Proving the ground-state spin of a triangular bipyramid as a hopping varies

The five sites have one orbital each, and the nine bonds are 1–2–3–4, 1–3, 1–4, 1–5, 2–4, 2–5 and 3–5. The Hamiltonian is H = −t Σ hᵢⱼ + U Σ nᵢ↑nᵢ↓, where hᵢⱼ = Σσ (c†ᵢσ cⱼσ + h.c.) hops along a bond. Here t = 1 and U = 6, so energies are in units of t.

Let H(λ) be this Hamiltonian with the hopping on 1–4, 1–5, 2–4 and 2–5 multiplied by λ. E(S) is the finite model's lowest energy with four electrons and total spin S. Which spin is lowest at each point of 0.4 ≤ λ ≤ 1?

Lower bounds are rounded down, intervals where the spin is proved are rounded inwards, and those that contain a crossing outwards. Percentages come from the printed intervals.

Values on a grid prove nothing in between, but each E is a minimum of functions linear in λ, and so is concave. It therefore lies above the chord through any two lower bounds, between their points, and below the straight line ⟨H(λ)⟩ of any one trial state, whose slope is that state's hopping energy on the scaled bonds per unit λ. The lower bounds below come from verified Cholesky factorizations (the numbers of multiplets are 50 for S = 0 and 45 for S = 1; 0.2 s in all), and the lines from the lowest state at each point, rounded upwards.

λ | E(0) ≥ | line above E(0) | E(1) ≥ | line above E(1) | other spins ≥
0.4 | −3.4193 | −3.4106 − 0.0215λ | −3.5143 | −3.4194 − 0.2368λ | −1.5258
0.6 | −3.4664 | −3.1917 − 0.4576λ | −3.5795 | −3.3238 − 0.4259λ | −1.4329
0.72 | −3.6293 | −2.1035 − 2.119λ | −3.6414 | −3.1845 − 0.6345λ | −1.4146
0.7285 | −3.6473 | −2.0984 − 2.126λ | −3.6469 | −3.1673 − 0.6582λ | −1.4152
0.8 | −3.8014 | −2.0544 − 2.1836λ | −3.7037 | −2.9254 − 0.9728λ | −1.4348
1 | −4.2534 | −1.8821 − 2.3711λ | −4.0907 | −1.3477 − 2.7429λ | −1.6458

The lines above E(0) from λ = 0.8 and 1 meet at λ ≈ 0.91893, at a height of −4.0610. The nearest rival chord, under E(1), is at −3.9338 there and clears both ends too, so S = 0 on that whole interval. Between λ = 0.8 and 0.7285, the chord under E(1) minus the line −2.0544 − 2.1836λ above E(0) goes from 0.09758 to −0.0017474, which gives S = 0 from 0.8 down to 0.730. The points were chosen one at a time, each near the middle of a long stretch that was still open. Using every interval's chords and the lines from its two ends, they decide this much:

point added | proved | share of the range left open
0.4 and 1 | S = 1 on (0.4, 0.482); S = 0 on (0.885, 1) | 67%
0.6 | S = 1 on (0.4, 0.673); S = 0 on (0.852, 1) | 30%
0.8 | S = 1 on (0.4, 0.69); S = 0 on (0.738, 1) | 8.0%
0.72 | S = 1 on (0.4, 0.7279); S = 0 on (0.7292, 1) | 0.22%
0.7285 | S = 1 on (0.4, 0.72815); S = 0 on (0.72831, 1) | 0.027%

The triplet and the singlet cross somewhere in 0.72815 ≤ λ ≤ 0.72831. At λ = 0.7285 their lines' slopes are −0.6582 and −2.126, so raising λ favours the singlet.